Sharing out the kinetic energy in LiH₂⁴⁺ as a bent triatomic

Nuclei 1–3, of charges 1, 3, 1, are fixed in the xy plane with R₁₂ = 1, R₂₃ = 1.5 and an angle of 150° at 2, which the x axis bisects. An electron in ℝ³, at distances r₁, r₂, r₃ from them, has H = −½Δ − 1/r₁ − 3/r₂ − 1/r₃ in atomic units. How well do fragments of fewer than 3 nuclei bound its ground energy E from below?

Bounds are rounded outwards (lower ones down, upper ones up). Gaps, and the percentages of them closed, come from the printed bounds.

The point group is Cs, and no two sites are equivalent. The distances are
site | to 1 | to 2 | to 3
1 | 0 | 1 | 2.42
2 | 1 | 0 | 1.5
3 | 2.42 | 1.5 | 0

If H is an average of Hamiltonians with charges on fewer sites, E is at least the average of their ground energies, since H's ground state is a trial state for each of these fragments. Single atoms do best with charge 5 each and the weights 1/5, 3/5 and 1/5, which gives E ≥ −12.5. For more sites, a search with linear programs picks weights, and charges in steps of 0.5. Pairs are certified in spheroidal coordinates.

With nearest-neighbour pairs:
−½Δ − 1.5/r₁ − 3/r₂ (sites 1 apart) ≥ −6.065, weight 2/5
−½Δ − 2/r₁ − 3/r₂ ≥ −6.651, weight 1/5
−½Δ − 3/r₂ − 2.5/r₃ (sites 1.5 apart) ≥ −6.249, weight 2/5
The charges add up: (2/5)(1.5) + (1/5)(2) = 1 on {1}; (2/5)(3) + (1/5)(3) + (2/5)(3) = 3 on {2}; (2/5)(2.5) = 1 on {3}. So E ≥ −(2/5)(6.065) − (1/5)(6.651) − (2/5)(6.249) ≥ −6.256.

With all pairs allowed, the search finds nothing better than −6.256.

All 3 nuclei together, with 12 Sturmian shells each, give −6.189 ≤ E ≤ −6.155 in 1.7 s. Gaps are measured from −6.155.
fragments | site sets tried | lower | gap/(−E) | previous gap closed | added time
atoms | 3 | −12.5 | 103% | – | –
nearest-neighbour pairs | 2 | −6.256 | 1.6% | 98% | 0.5 s
all pairs | 3 | −6.256 | 1.6% | 0% | 80 ms

By weight, the chosen pairs are 1.20 apart, against 1.64 over all 3 pairs. Searching again without one pair takes −6.256 to −8.417 for {1,2} and −8.417 for {2,3}. The pair bound lets each fragment choose its own state, with these uncertified moments:
state | ⟨−½Δ⟩ | ⟨1/r⟩ at 1 | ⟨1/r⟩ at 2 | ⟨1/r⟩ at 3
{1,2}, charges 1.5, 3 | 4.42 | 1.12 | 2.94 | –
{1,2}, charges 2, 3 | 4.30 | 1.24 | 2.83 | –
{2,3}, charges 3, 2.5 | 4.19 | – | 2.80 | 0.816
all 3 | 4.5 | 1.04 | 3.00 | 0.661

The nuclei repel by at least 5.413, so the −6.256 from nearest-neighbour pairs, unlike the atoms' bound, puts this geometry above −4.5, the energy of Li²⁺ and 2 distant bare nuclei.